Stark shift of 4-methylphenol at 5 kV/cm

Treat 4-methylphenol (SMILES Cc1ccc(O)cc1), with the dihedral C–C–O–H near 0°, as a rigid rotor with principal axes a, b and c, ignoring nuclear spin and any torsion or inversion (whose tunnelling can average away a component of a real dipole). Its calculated dipole (B3LYP/def2-SVPD) is 0.36 D along the a axis and 1.25 D along the b axis. With no angular momentum about the field, a state is a function of the field's direction n = (x, y, z) in the frame (a, b, c). In GHz, with its rounded rotational constants, a coupling of 0.5034 per D·kV/cm and L = −i n×∇ on the unit sphere,

H = 5.48 L_x² + 1.45 L_y² + 1.15 L_z² − 0.91x − 3.15y.

Bound its lowest eigenvalue E, and how well 5 kV/cm orients the dipole. All claims are about this model, not about experiment.

Bounds, including derived ones and any figure marked "at least", are rounded outwards (lower ones down, upper ones up), and the field term's minimum is rounded down. Gaps and percentages come from the printed bounds.

The field term alone gives E ≥ −3.27882. To use the kinetic energy, take Barta's bound E ≥ min Hψ/ψ with ψ = exp(k·n). The linear part of this local energy is (2.6k_x − 0.91)x + (6.63k_y − 3.15)y, when k_z = 0, and the rest is −5.48(n×k)_x² − 1.45(n×k)_y² − 1.15(n×k)_z². Cancelling the linear part, with k ≈ (0.35, 0.475, 0), proves E ≥ −1.415. The better choice k = (0.2, 0.37, 0) has

Hψ/ψ ≈ −0.39x − 0.6969y − 0.1574x² + 0.1702xy − 0.046y² − 0.8082z².

Add 0.809(x² + y² + z² − 1), which is zero, and complete the squares:

0.6516(x + 0.1306y − 0.2993)² + 0.7519(y − 0.4296)² + 0.000788z² − 1.0061.

Done in exact fractions, this gives E ≥ −1.007.

From above, k = (0.3, 0.45, 0) has |⟨n⟩| = coth 2|k| − 1/(2|k|) = 0.335238, with |k| = 0.540833, and energy (0.335238/0.540833)(1.3·0.3² + 3.315·0.45² − 0.91·0.3 − 3.15·0.45). Hence E ≤ −0.5592.

For a convergent ladder, keep the spherical harmonics up to J, and within the rest replace the field term by its minimum, about −3.27882. That lowers H and leaves only shell J + 1 coupled; higher shells lie above 1.15(J + 2)(J + 3) − 3.27882. At J = 0 the coupled levels solve E = −0.91²/[3(−0.679 − E)] − 3.15²/[3(3.351 − E)], the rest of shell 1 lies at 3.651, and the bound is the least of all these.

J | lower | Ritz (upper) | gap/|E| | time
0 | −1.3 | 0 | 230% | 5 ms
1 | −0.570 | −0.548 | 3.9% | 5 ms
2 | −0.56439 | −0.56421 | 0.032% | 5 ms
3 | −0.56435510 | −0.56435451 | 0.00010% | 6 ms
4 | −0.56435504 | −0.56435503 | 1.8×10⁻⁶% | 9 ms

So the exponentials miss E by 78% from below and 0.91% from above, and the ladder passes them at J = 1 and J = 2. Second-order perturbation theory, −(0.91²/2.6 + 3.15²/6.63)/3 = −0.6050, is too low by at least 0.040. Harmonic libration about the field, with quanta 2.746 and 5.822, gives half their sum less 3.27882, or 1.0052, too high by at least 1.5. Taken alone, the dipole along a gives [−0.10319, −0.10318] and the dipole along b gives [−0.47660, −0.47659]; their sum is too low by at least 0.015.

E is concave in the field, and its slope against the relative field is −√(0.91² + 3.15²)⟨cos⟩, for the angle between dipole and field. At 4.95 and 5.05 kV/cm it is at least −0.553803 and −0.57499, against at most −0.564355 midway. So (−0.553803 + 0.564355)/0.01 ≤ √(0.91² + 3.15²)⟨cos⟩ ≤ (−0.564355 + 0.57499)/0.01, and for 4-methylphenol ⟨cos⟩ lies in [0.3218, 0.3244]. The last Ritz state has ⟨n⟩ = (0.189, 0.282, 0), uncertified, for a dipole along (0.278, 0.961, 0). The next eigenvalue of this H, 2.6 above E without a field, lies in [2.419885, 2.419886] by the last row's matrices, which is 2.98424 to 2.98425 above it.

Gaps and ratios use the printed bounds unless stated. Intermediate decimals and uncertified values are each rounded from full precision, but the libration estimate uses the printed ones. The comparisons with E use the table's best bounds, which are tighter than the worked exponentials'.